Sobolev-type inequalities for a Coulomb-plus-quadratic potential in three dimensions

(a) A particle in three dimensions has H = −∇² + V with V = 9r² − 6/r (ħ²/2m = 1). E₀ is its lowest energy. Bound E₀ from below by integrals over the classically allowed region.
(b) E₀ is its lowest energy with angular momentum ℓ = 1. The rest is as in (a).
(c) E₀ is its lowest energy with angular momentum ℓ = 2. The rest is as in (a).

Bounds are rounded outwards (lower ones down, upper ones up), and integrals are rounded up. Gaps and percentages come from the rounded numbers as printed.

(a) The ground state has no node, so work among radial states. Here ∇²ψ = ψ″ + 2ψ′/r, with weight r².

On the line, a well −v binds with energy at most κ², where κ^(2p − 1) = Cₚ∫vᵖ, C₁ = 1/2, C₂ = 3/16 and C₃ = 5/36 (Keller's sharp form of Sobolev's inequality). In the variable ln r, H ≥ μ says that the well r²(μ − V) binds with κ ≤ 1/2. V increases, so for μ = V(R) it is enough that Cₚ∫r^(2p − 1)(μ − V)ᵖ dr over (0, R) is at most (1/2)^(2p − 1).

With r = Rs, μ − V = a(1 − s²) + b(1/s − 1), where a = 9R² and b = 6/R. Let Iₚ = ∫r^(2p − 1)(μ − V)ᵖ over (0, R).

I₁ = R²(a/4 + b/2) = 9R⁴/4 + 3R. At R = 0.32, with each term rounded up, that is at most 0.0236 + 0.96 = 0.9836, within the allowed 1, so E₀ ≥ 9·0.32² − 6/0.32 = −44571/2500 > −17.83.

I₂ = R⁴(a²/24 + ab/10 + b²/12) = 27R⁸/8 + 27R⁵/5 + 3R². At R = 0.43, with each term rounded up, that is at most 0.004 + 0.0794 + 0.5547 = 0.6381, within the allowed 2/3, so E₀ ≥ 9·0.43² − 6/0.43 > −12.29.

I₃ = R⁶(a³/120 + 11a²b/420 + 9ab²/280 + b³/60) = 243R¹²/40 + 891R⁹/70 + 729R⁶/70 + 18R³/5. At R = 0.37, with each term rounded up, that is at most 0.0001 + 0.0017 + 0.0268 + 0.1824 = 0.211, within the allowed 9/40, so E₀ ≥ 9·0.37² − 6/0.37 > −14.99.

Upper bound. The mean energy of any trial state is at least E₀. The state ψ = e^(−ar) has ⟨rⁿ⁺¹⟩/⟨rⁿ⟩ = (n + 3)/(2a), and kinetic energy a². So ⟨H⟩ = a² + 27/a² − 6a, which has a minimum near a = 3.59, and a = 7/2 gives E₀ ≤ 49/4 + 108/49 − 21 = −1283/196 < −6.54.

So −12.29 ≤ E₀ ≤ −6.54, a gap of 46% of the kinetic energy (12.4). Numerically (uncertified) E₀ ≈ −6.727. On the same scale the lower bounds −17.83, −12.29 and −14.99 miss it by 90%, 45% and 67%, and the upper by 1.5%.

(b) Writing ψ = rYf(r), with Y a spherical harmonic, makes f a radial function in 5 dimensions, with ∇²f = f″ + 4f′/r and weight r⁴.

In the variable ln r, H ≥ μ says that the well r²(μ − V) binds with κ ≤ 3/2. V increases, so for μ = V(R) it is enough that Cₚ∫r^(2p − 1)(μ − V)ᵖ dr over (0, R) is at most (3/2)^(2p − 1).

With r = Rs, μ − V = a(1 − s²) + b(1/s − 1), where a = 9R² and b = 6/R.

I₁ = R²(a/4 + b/2) = 9R⁴/4 + 3R. At R = 0.75, with each term rounded up, that is at most 0.712 + 2.25 = 2.962, within the allowed 3, so E₀ ≥ 9·0.75² − 6/0.75 = −47/16 > −2.94.

I₂ = R⁴(a²/24 + ab/10 + b²/12) = 27R⁸/8 + 27R⁵/5 + 3R². At R = 1.08, with each term rounded up, that is at most 6.25 + 7.94 + 3.5 = 17.69, within the allowed 18, so E₀ ≥ 9·1.08² − 6/1.08 = 27799/5625 > 4.94.

I₃ = R⁶(a³/120 + 11a²b/420 + 9ab²/280 + b³/60) = 243R¹²/40 + 891R⁹/70 + 729R⁶/70 + 18R³/5. At R = 1.06, with each term rounded up, that is at most 12.23 + 21.51 + 14.78 + 4.29 = 52.81, within the allowed 2187/40, so E₀ ≥ 9·1.06² − 6/1.06 > 4.45.

Upper bound. The state f = e^(−a²r²/2) has ⟨rⁿ⁺²⟩/⟨rⁿ⟩ = (n + 5)/(2a²) and ⟨r⟩ = 8/(3√π·a), and kinetic energy 5a²/2. So ⟨H⟩ = 5a²/2 + 45/(2a²) − 8a/√π, which has a minimum near a = 2.01, and a = 2 gives E₀ ≤ 10 + 45/8 − 16/√π = 125/8 − 16/√π < 6.60.

So 4.94 ≤ E₀ ≤ 6.60, a gap of 16% of the kinetic energy (10.3). Numerically (uncertified) E₀ ≈ 6.440. On the same scale the lower bounds −2.94, 4.94 and 4.45 miss it by 91%, 15% and 19%, and the upper by 1.6%.

(c) Writing ψ = r²Yf(r), with Y a spherical harmonic, makes f a radial function in 7 dimensions, with ∇²f = f″ + 6f′/r and weight r⁶.

In the variable ln r, H ≥ μ says that the well r²(μ − V) binds with κ ≤ 5/2. V increases, so for μ = V(R) it is enough that Cₚ∫r^(2p − 1)(μ − V)ᵖ dr over (0, R) is at most (5/2)^(2p − 1).

With r = Rs, μ − V = a(1 − s²) + b(1/s − 1), where a = 9R² and b = 6/R.

I₁ = R²(a/4 + b/2) = 9R⁴/4 + 3R. At R = 0.95, with each term rounded up, that is at most 1.833 + 2.85 = 4.683, within the allowed 5, so E₀ ≥ 9·0.95² − 6/0.95 = 13731/7600 > 1.80.

I₂ = R⁴(a²/24 + ab/10 + b²/12) = 27R⁸/8 + 27R⁵/5 + 3R². At R = 1.39, with each term rounded up, that is at most 47.04 + 28.02 + 5.8 = 80.86, within the allowed 250/3, so E₀ ≥ 9·1.39² − 6/1.39 > 13.07.

I₃ = R⁶(a³/120 + 11a²b/420 + 9ab²/280 + b³/60) = 243R¹²/40 + 891R⁹/70 + 729R⁶/70 + 18R³/5. At R = 1.4, with each term rounded up, that is at most 344.5 + 263 + 78.5 + 9.9 = 695.9, within the allowed 5625/8, so E₀ ≥ 9·1.4² − 6/1.4 = 2337/175 > 13.35.

Upper bound. The state f = e^(−a²r²/2) has ⟨rⁿ⁺²⟩/⟨rⁿ⟩ = (n + 7)/(2a²) and ⟨r⟩ = 16/(5√π·a), and kinetic energy 7a²/2. So ⟨H⟩ = 7a²/2 + 63/(2a²) − 32a/(5√π), which has a minimum near a = 1.88, and a = 11/6 gives E₀ ≤ 847/72 + 1134/121 − 176/(15√π) < 14.52.

So 13.35 ≤ E₀ ≤ 14.52, a gap of 9.4% of the kinetic energy (12.4). Numerically (uncertified) E₀ ≈ 14.448. On the same scale the lower bounds 1.80, 13.07 and 13.35 miss it by 102%, 11% and 8.9%, and the upper by 0.58%.